Lower bounds from smaller clusters, for charges (−1, +2, −1, +1, −1) of masses (10, 3, 3, 1, 1) in a plane

Five point charges move in a continuous plane, with H = Σ pᵢ²/2mᵢ + Σᵢ<ⱼ qᵢqⱼ/rᵢⱼ and ħ = 1. Particles 1 to 5 have charges −1, +2, −1, +1, −1 and masses 10, 3, 3, 1, 1. E is the bottom of the spectrum, at zero total momentum. Labels such as 12 name groups of particles. Bound E by splitting H.

Bounds are rounded outwards (lower ones down, upper ones up). Gaps, and percentages of them, come from the printed numbers.

If H is split into pieces, E is at least the sum of their ground energies. An attraction −g/r with kinetic energy νk²/2, where the momentum k is conjugate to the separation, has the ground energy −2g²/ν. An isolated pair has ν = 1/mᵢ + 1/mⱼ:
attracting pairs | g | ν | energy alone
12 | 2 | 13/30 | −18.46
14 | 1 | 1.1 | −20/11
23 | 2 | 2/3 | −12
25 | 2 | 4/3 | −6
34 | 1 | 4/3 | −1.5
45 | 1 | 2 | −1

Drop the repulsions (13, 15, 24, 35) and divide each particle's kinetic energy equally among its attractions. Rounded down, the pairs get ν₁₂ = 0.1611; ν₁₄ = 0.3833; ν₂₃ = 5/18; ν₂₅ = 11/18; ν₃₄ = 0.5; ν₄₅ = 5/6, so E ≥ −2[4/0.1611 + 1/0.3833 + 4/(5/18) + 4/(11/18) + 1/0.5 + 1/(5/6)] ≥ −103.168. Better, particle 1 gives all to 12; 2 gives 0.85 to 12 and 0.15 to 23; 3 gives all to 23; 4 gives 0.4 to 14, 0.4 to 34 and 0.2 to 45; 5 gives 0.8 to 25 and 0.2 to 45. Then ν₁₂ = ν₂₃ = 0.3833; ν₁₄ = ν₃₄ = ν₄₅ = 0.4; ν₂₅ = 0.8, and E ≥ −2[2 × 4/0.3833 + 3 × 1/0.4 + 4/0.8] ≥ −66.743.

At zero total momentum p₁ can be eliminated, and any combination Σcₙpₙ with cⱼ − cᵢ = 1 (and c₁ = 0) is conjugate to the separation of i and j. A semidefinite program picks
k₁₂ = p₂ + 0.507p₃ + 0.314p₄ + 0.447p₅, ν₁₂ = 0.39
k₁₄ = 0.046p₂ + 0.093p₃ + p₄ + 0.152p₅, ν₁₄ = 0.507
k₂₃ = −0.249p₂ + 0.751p₃ + 0.161p₄ + 0.033p₅, ν₂₃ = 0.549
k₂₅ = −0.083p₂ + 0.001p₃ + 0.107p₄ + 0.917p₅, ν₂₅ = 1.008
k₃₄ = −0.026p₂ − 0.182p₃ + 0.818p₄ + 0.069p₅, ν₃₄ = 0.534
k₄₅ = 0.012p₂ − 0.011p₃ − 0.509p₄ + 0.491p₅, ν₄₅ = 0.655
To three decimals, Σνk² is 0.433p₂² + 0.432p₃² + 1.098p₄² + 1.098p₅² + 0.199p₂·p₃ + 0.199p₂·p₄ + 0.199p₂·p₅ + 0.2p₃·p₄ + 0.2p₃·p₅ + 0.2p₄·p₅, and twice the kinetic energy is 0.433p₂² + 0.433p₃² + 1.1p₄² + 1.1p₅² + 0.2p₂·p₃ + 0.2p₂·p₄ + 0.2p₂·p₅ + 0.2p₃·p₄ + 0.2p₃·p₅ + 0.2p₄·p₅. Unrounded, the latter minus the former is positive semidefinite. So E ≥ −2[4/0.39 + 1/0.507 + 4/0.549 + 4/1.008 + 1/0.534 + 1/0.655] ≥ −53.765.

A triple can also keep part of a repulsion. Each takes a positive part of the kinetic form, which fixes its three ν (rounded here, with their shares of the isolated values; the rest of each is spent in triples that lack that pair). Its energy is at least inf (hφ)/φ for its Hamiltonian h and any φ > 0 (Barta). Here log φ is a polynomial of 255 terms in compactified distances, and Bernstein expansions verify the infimum. With optimized shares:
124: potential −0.52/r₁₂ − 1/r₁₄ + 1.02/r₂₄, with ν₁₂ = 0.1119 (26%), ν₁₄ = 0.4129 (38%), ν₂₄ = 0.2571 (19%). Its pair 14 alone would have −4.844, and the triple is above −4.9133.
123: potential −1/r₁₂ − 1.22/r₂₃ + 1/r₁₃, with ν₁₂ = 0.2133 (49%), ν₂₃ = 0.3629 (54%), ν₁₃ = 0.1325 (31%). Its pair 12 alone would have −9.376, and the triple is above −11.1384.
125: potential −0.48/r₁₂ − 1.08/r₂₅ + 1/r₁₅, with ν₁₂ = 0.1036 (24%), ν₂₅ = 0.5036 (38%), ν₁₅ = 0.2733 (25%). Its pair 25 alone would have −4.632, and the triple is above −4.7025.
235: potential −0.4/r₂₃ − 0.7/r₂₅ + 0.7/r₃₅, with ν₂₃ = 0.1359 (20%), ν₂₅ = 0.4080 (31%), ν₃₅ = 0.2405 (18%). Its pair 25 alone would have −2.402, and the triple is above −2.4443.
234: potential −0.38/r₂₃ − 0.76/r₃₄ + 0.74/r₂₄, with ν₂₃ = 0.1379 (21%), ν₃₄ = 0.5225 (39%), ν₂₄ = 0.1871 (14%). Its pair 34 alone would have −2.211, and the triple is above −2.2464.
345: potential −0.24/r₃₄ − 0.52/r₄₅ + 0.3/r₃₅, with ν₃₄ = 0.3021 (23%), ν₄₅ = 0.6720 (34%), ν₃₅ = 0.0915 (6.9%). Its pair 45 alone would have −0.8048, and the triple is above −0.8551.
245: potential −0.22/r₂₅ − 0.48/r₄₅ + 0.24/r₂₄, with ν₂₅ = 0.2510 (19%), ν₄₅ = 0.6378 (32%), ν₂₄ = 0.1095 (8.2%). Its pair 45 alone would have −0.7225, and the triple is above −0.8502.
No attraction goes to 134 or 145. So E ≥ −4.9133 − 11.1384 − 4.7025 − 2.4443 − 2.2464 − 0.8551 − 0.8502 ≥ −27.151.

From above, 300 correlated Gaussians give E ≤ −24.891, in ball arithmetic. Relative to that energy:
pieces | E ≥ | gap | seconds
pairs, equal shares | −103.168 | 314% | –
pairs, tuned shares | −66.743 | 168% | –
pairs, mixed momenta | −53.765 | 116% | 0.03
triples | −27.151 | 9.1% | 430
Thus −27.151 ≤ E ≤ −24.891, from the row for triples. Triples close 92% of the gap that pairs leave.

The rest is uncertified. The triples' own trial energies add up to −26.745, so up to about 18% of their gap comes from bounding them, and the rest from the splitting. With the repulsions dropped, the best triples would give about −51.7. In the Gaussian state the repulsion is 7.08 (13), 1.11 (15), 1.99 (24) and 1.03 (35), or 39% of the pairs' gap of 28.874. Each triple's mean in that state exceeds its bound. The last column is the loss, relative to |E|, of the best splitting without that triple and its copies.
triple | mean | excess, over all copies | loss without it
124 | −4.6056 | 0.3077 | 6.9%
123 | −10.6055 | 0.5329 | 34%
125 | −4.3398 | 0.3627 | 9.3%
235 | −2.1267 | 0.3176 | 3.3%
234 | −1.9565 | 0.2899 | 3.6%
345 | −0.6260 | 0.2291 | 0.90%
245 | −0.6318 | 0.2184 | 0.75%

The relaxations' optimal ⟨1/r⟩, beside the Gaussian state's:
pairs | coupling | pairs' optimum | triples' optimum | Gaussians
12 | −2 | 20.5 | 17 | 17.7
13 | +1 | dropped | 5.6 | 7.08
14 | −1 | 7.89 | 2.6 | 1.03
15 | +1 | dropped | 2.1 | 1.11
23 | −2 | 14.6 | 8.9 | 9.60
24 | +2 | dropped | 1.5 | 0.994
25 | −2 | 7.94 | 3.1 | 1.17
34 | −1 | 7.49 | 2.8 | 1.07
35 | +1 | dropped | 1.4 | 1.03
45 | −1 | 6.11 | 2.7 | 2.01